Four bosons on a ring with a well

Four bosons (ħ = m = 1) move in the continuum on a ring of circumference 16, with −8 ≤ x ≤ 8, in the potential v(x) = −0.5χ[−0.5, 0.5], where χ is 1 on its interval and 0 elsewhere. They have the Gaussian repulsion w(r) = exp(−r²) along the chord r = (16/π)|sin(πΔx/16)|. E is the lowest level without flux. What does a flux Φ of half a quantum do?

Bounds, including those on one-particle levels, are rounded outwards (lower ones down, upper ones up). Gaps come from the printed numbers.

The lowest one-particle levels are:
Φ | orbital | free wavenumber | energy to first order in v | certified at least
0 | 1 | 0 | 0 − 0.031 | −0.096
0 | 2, 3 | ±(1/8)π | 0.077 − 0.031 ± 0.030 | 0.035, 0.076
0 | 4, 5 | ±(1/4)π | 0.308 − 0.031 ± 0.028 | 0.259, 0.305
½ | 1, 2 | ±(1/16)π | 0.019 − 0.031 ± 0.031 | −0.095, 0.019
Dropping w gives E ≥ −4 × 0.096 = −0.384.

A preliminary trial state gives E ≤ 0.19. Bazley's inequality w ≥ P[P(w + c)⁻¹P]⁻¹P − c holds for any projection P and shift c > 0. If P keeps the orbital products with energy under the cutoff 0.19 + 6c, all others stay at or above 0.19, and a finite matrix gives the bound. Projected singly, the pairs in the orbitals (1,1,1,1), even or odd under exchange, would trade means for harmonic means:
pair | number | ⟨w⟩ | 1/⟨1/(w + 0.05)⟩ − 0.05
(1,1) even | 6 | 0.334 | 0.063
First order is about −0.384 + 6 × 0.334 ≈ 1.620. The cutoff 0.49 keeps 39 states and gives −0.032. The best trial state's main configurations in the first eight orbitals have these uncertified weights.
orbitals | energy | in that matrix's lowest state | in the best trial state
(1,1,2,2) | −2 × 0.096 + 2 × 0.035 = −0.122 | 0.2562 | 0.3651
(1,1,1,2) | −3 × 0.096 + 0.035 = −0.253 | 0.5656 | 0.3031
(1,2,3,3) | −0.096 + 0.035 + 2 × 0.076 = 0.091 | 0.0113 | 0.0595
(1,1,3,3) | −2 × 0.096 + 2 × 0.076 = −0.040 | 0.0399 | 0.0507
(1,1,2,4) | −2 × 0.096 + 0.035 + 0.259 = 0.102 | 0.0212 | 0.0389
(1,1,1,1) | −4 × 0.096 = −0.384 | 0.0903 | 0.0297
(1,1,4,4) | −2 × 0.096 + 2 × 0.259 = 0.326 | 0.0042 | 0.0171
all others | – | 0.0113 | 0.1359

Rayleigh–Ritz gives upper bounds, and gaps are relative to w's effect, 0.540.
c | cutoff | states | lower | upper | gap | time
0.05 | 0.49 | 39 | −0.04 | 0.23 | 50% | 30 ms
0.15 | 1.09 | 113 | 0.07 | 0.19 | 22% | 40 ms
0.3 | 1.99 | 287 | 0.132 | 0.161 | 5.4% | 70 ms
0.7 | 4.39 | 1094 | 0.1537 | 0.1558 | 0.39% | 0.64 s
At the fixed cutoff 1.99, c = 0.015 gives 0.036, c = 0.15 gives 0.117, c = 0.3 gives 0.132 and c = 0.33 gives only the omitted states' 1.99 − 6 × 0.33 = 0.01. Altogether 0.1537 ≤ E ≤ 0.1558.

The same method encloses the other state.
state | bound without w | main orbitals and weight | lower | upper | minus E
lowest level at Φ = ½ | −0.380 | (1,2,2,2), 35% | 0.2207 | 0.2224 | [0.0649, 0.0687]
The flux raises the ground state by between 0.0649 and 0.0687.

Other repulsions give:
w | ground state at Φ = 0 | at Φ = ½ | shift
0.1 exp(−r²) | [−0.2211, −0.2197] | [−0.2008, −0.1991] | [0.0189, 0.0220]
0.25 exp(−r²) | [−0.0977, −0.0944] | [−0.0399, −0.0361] | [0.0545, 0.0616]
0.5 exp(−r²) | [0.0158, 0.0218] | [0.0822, 0.0885] | [0.0604, 0.0727]
1.5 exp(−r²) | [0.2309, 0.2367] | [0.2890, 0.2939] | [0.0523, 0.0630]